Levels of a cored logarithmic potential, bounded by its classical partition function

In the continuum in three dimensions, H = −∇² + V(r) (ħ = 1, mass ½), with V(r) = 50 ln(1 + r²). Bound the lowest level E for ℓ = 0, 1, 2, 3, 6, 7 and 10, from integrals of the Boltzmann factor e^(−tV). Errors, in brackets, are relative to the kinetic energy.

Bounds are rounded outwards (lower ones down, upper ones up). Errors come from the printed numbers, unless stated otherwise.

Dividing out r^ℓ makes each of these levels a ground state in D = 3 + 2ℓ dimensions. There the classical partition function is Z = cJ/t^(D/2), with J = ∫r^(D−1) e^(−tV) dr and c = 2^(1−D)/Γ(D/2). Golden–Thompson gives e^(−tE) ≤ Z for every t (Symanzik's bound). One can instead bound the kinetic energy by the density's entropy (log-Sobolev), and then use Gibbs' variational principle. That raises the bound to E ≥ (D ln(e/2) − ln Z)/t, which is exact for an oscillator. For comparison, Hardy's inequality gives E ≥ min[V + 0.25(D − 2)²/r²]. From above, ψ = e^(−tV/2) has the energy ⟨V⟩ + 0.25t²⟨V′²⟩, where V′ = 100r/(1 + r²). Integrals are enclosed in interval arithmetic, and errors are measured from the middle of a validated node count's interval.

For ℓ = 0, D = 3, c = 1/(2√π) and 19.5505 < E < 19.5506, with a kinetic energy near 9.03.
- Hardy's inequality gives the minimum of V + 0.25/r², at r ≈ 0.27, so E ≥ 6.94 (140%).
- Symanzik, at t = 0.22: J ≈ 0.01457 and ln Z ≈ −3.223, so E ≥ 14.65 (54%).
- Log-Sobolev, at t = 0.17: J ≈ 0.022733, so tE is at least about 0.9206 + 2.3915, and E ≥ 19.482 (0.76%). Numerically, Gibbs' step causes 77% of the unrounded error.
- The trial state, at t = 0.17: ⟨V⟩ ≈ 10.3653 and ⟨V′²⟩ ≈ 1300.31, so E ≤ 19.77 (2.4%).

The log-Sobolev bound in the other sectors:
ℓ | c | t | J | ln Z | lower
1 | 1/(12√π) | 0.18 | 0.004746 | −4.121 | 31.41 (1.0%)
2 | 1/(120√π) | 0.19 | 0.001672 | −5.941 | 42.57 (1.3%)
3 | 1/(1680√π) | 0.204 | 0.0007394 | −8.055 | 53.02 (1.5%)
6 | 1/(17297280√π) | 0.25 | 0.0001641 | −15.556 | 80.63 (2.1%)
7 | 1/(518918400√π) | 0.26 | 0.0001704 | −17.867 | 88.78 (2.2%)
10 | 1/(28158588057600√π) | 0.31 | 0.0001066 | −27.219 | 110.56 (2.6%)

The other two lower bounds, the trial state's upper bound, and the true level with its uncertified kinetic energy:
ℓ | Hardy | Symanzik | trial state | E between | ⟨T⟩
1 | 20.1 (81%) | 23.8 (55%) | 32.02 (3.3%) | 31.557 and 31.558 | 14.1
2 | 32.4 (56%) | 32.5 (55%) | 43.59 (4.2%) | 42.806 and 42.807 | 18.6
3 | 43.8 (43%) | 40.8 (56%) | 54.5 (5.1%) | 53.352 and 53.353 | 22.4
6 | 73.9 (24%) | 63.4 (57%) | 83.7 (7.8%) | 81.281 and 81.282 | 31.1
7 | 82.7 (21%) | 70.2 (58%) | 92.4 (8.7%) | 89.511 and 89.512 | 33.2
10 | 106.0 (15%) | 89.0 (59%) | 115.9 (11%) | 111.541 and 111.542 | 38.1

Hardy beats Symanzik for ℓ = 3, 6, 7 and 10, but never beats log-Sobolev here.